The double occupancy of C5 in NH₂CHCHCHCH₂ from energy bounds alone

C₄H₇N is the planar all-trans zigzag NH₂–CH–CH–CH–CH₂, numbered 1 to 5 in that order. Its chain bonds lie in the yz plane at ±30° to +y, with the even atoms towards +z, and all its angles are 120°. It has N1–C2 = 1.37, C2–C3 = 1.36, C3–C4 = 1.45, C4–C5 = 1.35, N–H = 1.01 and C–H = 1.09 Å. Ĥ is the Coulomb Hamiltonian of 6 π electrons (32 more are frozen) in 5 orbitals: π₁² π₂² π₃² of Hartree–Fock (RHF) in cc-pVDZ, and the 2 virtual π combinations closest to the STO-3G space. Its rounded integrals define a finite-basis problem, not the continuum one. Energies are in mEh, with totals counted from E(RHF) = −209.964 Eh. The Fock levels are π₁ −503 (54% on N1), π₂ −397 (37% on C4), π₃ −260 (29% each on C3 and C5), π₄ 246 (35% on C2) and π₅ 403 (33% on C4). Percentages are uncertified weights of orbitals on atoms and, below, of vectors in excitations i → a of the RHF determinant (only the largest are listed).

ψ is the lowest of 50 ¹A′ states (in Cs), and A is the double occupancy of C5, n↑n↓ in its atomic π orbital. Operators are projected on these states. Atomic orbitals are the valence STO-3G functions, projected on the active orbitals and Löwdin-orthogonalized. Enclose ⟨A⟩ in ψ from the concavity of the lowest energy of Ĥ + λA, using a sharp floor under the second level and these trial states, found anew at each λ in fixed orbitals: Ritz vectors in the Hartree–Fock determinant's Krylov spaces. Bounds are rounded outwards. Widths are taken from the printed bounds; other table entries, intermediate steps and diagnostics use unrounded values.

As exceptions, the worked example's bounds on ⟨A⟩, its δ, each λ* and ratios quoted in the text come from the printed numbers. The Ritz bound U is rounded up, and Temple's L down.

The RHF value is 0.305. A's spectrum lies between A₋ = 0 and A₊ = 1. With ψ as a trial state, the lowest ¹A′ level of Ĥ + λ(A − 0.31) obeys E₀(λ) ≤ E₀(0) + λ(⟨A⟩ − 0.31). So ⟨A⟩ is enclosed by a Ritz bound U ≥ E₀(0) and Temple's L = E − σ²/(β − E) ≤ E₀(±λ), where E and σ are a trial state's mean energy and spread. β is the second level (at λ = 0, 26% π₂ → π₄) rounded down, and is proved by an untimed Cholesky factorization after lifting the lowest state. λ is in mEh.

Krylov 4 (4 functions) has U = −46.804. At λ = 50, L = −52.9989 − 17.011²/(273 + 52.9989) ≈ −53.887, so ⟨A⟩ ≥ 0.31 + (−53.887 + 46.804)/50 ≈ 0.168. At λ = −50, L = −42.2370 − 12.877²/(291 + 42.2370) ≈ −42.735, so ⟨A⟩ ≤ 0.31 + (−46.804 + 42.735)/50 ≈ 0.229.
λ | E | σ | β | L | ⟨A⟩
−200 | −41.080 | 17.0 | 263 | −42.031 | ≤ 0.287
−100 | −39.574 | 11.5 | 284 | −39.985 | ≤ 0.242
−50 | −42.237 | 12.9 | 291 | −42.735 | ≤ 0.229
−20 | −44.767 | 14.2 | 292 | −45.365 | ≤ 0.239
−10 | −45.752 | 14.6 | 290 | −46.390 | ≤ 0.269
0 | −46.804 | 15.1 | 287 | −47.486 | –
10 | −47.922 | 15.5 | 284 | −48.646 | ≥ 0.125
20 | −49.103 | 15.9 | 282 | −49.867 | ≥ 0.156
50 | −52.999 | 17.0 | 273 | −53.887 | ≥ 0.168
100 | −60.552 | 18.5 | 259 | −61.621 | ≥ 0.161
200 | −78.830 | 20.6 | 230 | −80.200 | ≥ 0.143

Summed over excited states, the uncertified curvature −E₀″(0) is χ = 2×0.167²/343 (86% π₃ → π₄) + 2×0.250²/467 (44% π₂ → π₄) + 2×0.141²/591 (31% π₃² → π₄²) + 2×0.137²/698 (51% π₂ π₃ → π₄²) + … ≈ 0.000646. If the uncertainty δ = U − L(0) = 0.682 and χ stayed constant, ±λ would give a width of 2δ/λ + χλ, which is least, 0.059, at λ* = √(1.364/0.000646) ≈ 46. Of the actual 0.061, rounding aside, about 54% comes from curvature, 27% from the errors of L and the rest from the error of U. Upper bounds E cannot replace L: doing so at λ = ±2 would claim [0.20080, 0.20211], and miss the true 0.19987.

For each trial space, trying round λ in a range set by λ*, the excitation gap and A's spread, and with the width in units of 0.105, the distance from RHF's 0.305 to the uncertified true 0.200:
trial | dimension | ms each | δ | λ* | best λ tried | lower | upper | width
RHF | 1 | <0.1 | 120 | 610 | ±200 | A₋ | 1.0 | 9.5
Krylov 2 | 2 | 0.2 | 14 | 210 | ±200 | 0.02 | 0.35 | 3.1
Krylov 4 | 4 | 0.3 | 0.68 | 46 | ±50 | 0.168 | 0.229 | 0.58
Krylov 6 | 6 | 0.4 | 0.067 | 14 | 20, −10 | 0.189 | 0.210 | 0.20
Krylov 8 | 8 | 0.5 | 0.0030 | 3.0 | ±2 | 0.1977 | 0.2020 | 0.041

From Krylov 4 to Krylov 8, δ shrinks 230-fold and the width 14-fold. The RHF value, 0.30545, is first excluded by Krylov 4, and Krylov 8 proves that correlation in this space lowers ⟨A⟩ by 0.1034 to 0.1078.

Varying C3–C4, with new orbitals but λ kept near its best value above, Krylov 8 gives:
C3–C4 | RHF value | β − U | δ | λ | lower | upper
1.30 Å | 0.33 | 314 | 0.0062 | ±5 | 0.2123 | 0.2185
1.45 Å | 0.31 | 334 | 0.0030 | ±2 | 0.1977 | 0.2020
1.60 Å | 0.29 | 351 | 0.0014 | ±2 | 0.1865 | 0.1892
1.70 Å | 0.28 | 363 | 0.00092 | ±2 | 0.1808 | 0.1829

So ⟨A⟩ falls at each step from 1.30 Å to 1.70 Å.